Two-sided bounds on the ionization energies of H₂PN

H₂PN is planar (yz), with P–N in that order along the twofold axis z. It has P–H = 1.43 Å, P–N = 1.52 Å and ∠HPN = 128°. Ĥ is the Coulomb Hamiltonian of 10 electrons (14 more are frozen) in 9 orbitals: 6a₁² 2b₂² 7a₁² 2b₁² 3b₂² of Hartree–Fock (RHF) in cc-pVDZ, and the 4 virtual combinations closest to the STO-3G space. Its rounded integrals define a finite-basis problem, not the continuum one. Energies are in eV, with totals counted from E(RHF) = −396.229 Eh. The Fock levels are 6a₁ −21.66 (50% on P), 2b₂ −16.20 (49% on H), 7a₁ −13.53 (78% on N), 2b₁ −11.03 (63% on P), 3b₂ −10.67 (81% on N), 3b₁ 5.25 (63% on N), 8a₁ 7.69 (48% on H), 4b₂ 12.30 (56% on P) and 9a₁ 17.61 (60% on P). Percentages are uncertified weights of orbitals on sets of like atoms and, below, of vectors in excitations i → a of the RHF determinant (only the largest are listed).

ψ is the lowest of 1408 ¹A₁ states (in C₂v). Bound the vertical ionization energies I₁ ≤ I₂ ≤ …, counted within each symmetry, to ²B₂, ²B₁ and ²A₁ states of H₂PN⁺ in the same orbitals, with trial spaces of up to n + 1 holes and n particles (1h, 2h1p, …) and sharp floors under higher levels. Bounds are rounded outwards. Widths are taken from the printed bounds; other table entries, intermediate steps and diagnostics use unrounded values.

As exceptions, the intervals for I + ε and comparisons between bounds come from the printed numbers. In the tables, the Ritz value θ₁ is an upper bound, and so is rounded up.

A converged Temple bound fixes ψ's energy at −2.6983. Counted from there, Ritz values θ_j are upper bounds on I_j. Let W be the Gram matrix of their residuals, with W₁₁ = σ₁². Let β_m be level m + 1, rounded down after an untimed diagonalization and proved by a Cholesky factorization, so that I_(m+1) ≥ β_m. If θ_m < β_m, the eigenvalues of the m×m matrix θ_j δ_jk − W_jk/√((β_m − θ_j)(β_m − θ_k)) are lower bounds on I₁ to I_m (Lehmann; Temple for m = 1).

²B₂ has 2252 states, beginning with 82% 3b₂ hole, 90% 2b₁ 3b₂ → 3b₁, 79% 2b₂ hole and 55% 2b₁ 3b₂ → 3b₁, and β₁ = 14.63, β₂ = 15.24 and β₃ = 18.54. The bare 3b₂ hole has θ = 10.674 + 2.698, and 37% of its variance is from 2h1p terms; its largest part is 12% 2b₁ 3b₂ → 3b₁. At 4h3p, θ₁ = 9.123, θ₂ = 14.686, W₁₁ = 4.853, W₂₂ = 3.107 and |W₁₂| = 0.003773. Temple gives I₁ ≥ 9.123 − 4.853/(14.63 − 9.123) ≈ 8.24. For m = 2 the diagonal is 9.123 − 4.853/6.117 = 8.33 and 14.686 − 3.107/0.554 = 9.08, and the coupling 0.003773/√(6.117×0.554) = 0.00205, so I₁ ≥ 8.32 and I₂ ≥ 9.07.
space | size | ms | θ₁ | σ₁ | I₁ ≥ (m = 1) | I₁ ≥ (m = 2) | I₁ ≥ (m = 3) | I₂ without β₁ | I₃ without β₂
1h | 2 | 12 | 13.38 | 11.1 | −85.19 | – | – | ≤ 18.91 | –
2h1p | 31 | 18 | 11.01 | 8.14 | −7.28 | – | −42.54 | [−9.30, 16.41] | [2.26, 17.42]
3h2p | 215 | 21 | 9.41 | 4.21 | 6.00 | – | 3.74 | [7.46, 15.47] | [9.85, 15.73]
4h3p | 744 | 87 | 9.13 | 2.20 | 8.24 | 8.32 | 8.60 | [13.25, 14.69] | [13.93, 15.36]
5h4p | 1508 | 1000 | 9.054 | 0.800 | 8.938 | 8.950 | 8.986 | [14.42, 14.65] | [15.02, 15.26]
6h5p | 2037 | 2000 | 9.0465 | 0.290 | 9.0313 | 9.0328 | 9.0375 | [14.6274, 14.6337] | [15.206, 15.247]
At 5h4p, m = 3 is 1.7 times as tight as Temple.

²B₁ has 2168 states, beginning with 90% 2b₁ hole, 80% 3b₂² → 3b₁, 75% 2b₁² → 3b₁ and 83% 2b₂ 3b₂ → 3b₁, and β₁ = 14.79, β₂ = 17.95 and β₃ = 19.15. The bare 2b₁ hole has θ = 11.029 + 2.698, and 14% of its variance is from 2h1p terms; its largest part is 8.8% 6a₁ 2b₂ 2b₁ → 8a₁ 4b₂. At 3h2p, Temple gives I₁ ≥ 11.532 − 2.851²/(14.79 − 11.532) ≈ 9.03.
space | size | ms | θ₁ | σ₁ | I₁ ≥ (m = 1) | I₁ ≥ (m = 2) | I₁ ≥ (m = 3)
1h | 1 | 6 | 13.73 | 8.57 | −55.33 | – | –
2h1p | 22 | 16 | 13.18 | 7.77 | −24.26 | −214 | –
3h2p | 190 | 18 | 11.54 | 2.85 | 9.03 | −2.18 | −212
4h3p | 711 | 65 | 11.44 | 1.89 | 10.37 | 10.87 | 10.91
5h4p | 1457 | 490 | 11.380 | 0.498 | 11.306 | 11.341 | 11.345
6h5p | 1978 | 1500 | 11.3765 | 0.198 | 11.3649 | 11.3704 | 11.3714
At 6h5p, m = 3 is 2.3 times as tight as Temple. At 3h2p, m = 3 is 89 times looser than Temple.

²A₁ has 2256 states, beginning with 80% 7a₁ hole, 83% 7a₁ 2b₁ → 3b₁, 48% 3b₂² → 8a₁ and 53% 6a₁ hole, and β₁ = 17.64, β₂ = 18.18 and β₃ = 20.31. The bare 7a₁ hole has θ = 13.531 + 2.698, and 44% of its variance is from 2h1p terms; its largest part is 14% 7a₁ 2b₁ → 3b₁. At 3h2p, Temple gives I₁ ≥ 12.086 − 4.315²/(17.64 − 12.086) ≈ 8.73.
space | size | ms | θ₁ | σ₁ | I₁ ≥ (m = 1) | I₁ ≥ (m = 2) | I₁ ≥ (m = 3)
1h | 2 | 12 | 16.23 | 11.2 | −72.50 | – | –
2h1p | 32 | 19 | 13.47 | 7.56 | −0.22 | – | –
3h2p | 214 | 23 | 12.09 | 4.32 | 8.73 | – | −33.51
4h3p | 748 | 71 | 11.76 | 1.97 | 11.09 | 9.53 | 11.26
5h4p | 1508 | 610 | 11.699 | 0.827 | 11.582 | 11.592 | 11.618
6h5p | 2042 | 1800 | 11.6899 | 0.225 | 11.6813 | 11.6820 | 11.6840
At 6h5p, m = 3 is 1.5 times as tight as Temple. At 3h2p, m = 3 is 14 times looser than Temple.

The best bounds, including those from β, compare with Koopmans' theorem (ε is the Fock level, as rounded) as follows, for the distinct tabulated levels enclosed to within 2 eV:
state | largest part | I | width/I | Koopmans' −ε | I + ε
1 ²B₂ | 82% 3b₂ hole | [9.0375, 9.0465] | 0.10% | 10.67 | [−1.6325, −1.6235]
1 ²B₁ | 90% 2b₁ hole | [11.3714, 11.3765] | 0.045% | 11.03 | [0.3414, 0.3465]
1 ²A₁ | 80% 7a₁ hole | [11.6840, 11.6899] | 0.050% | 13.53 | [−1.8460, −1.8401]
2 ²B₂ | 90% 2b₁ 3b₂ → 3b₁ | [14.63, 14.6337] | 0.025% | – | –
3 ²B₂ | 79% 2b₂ hole | [15.24, 15.247] | 0.046% | 16.20 | [−0.960, −0.953]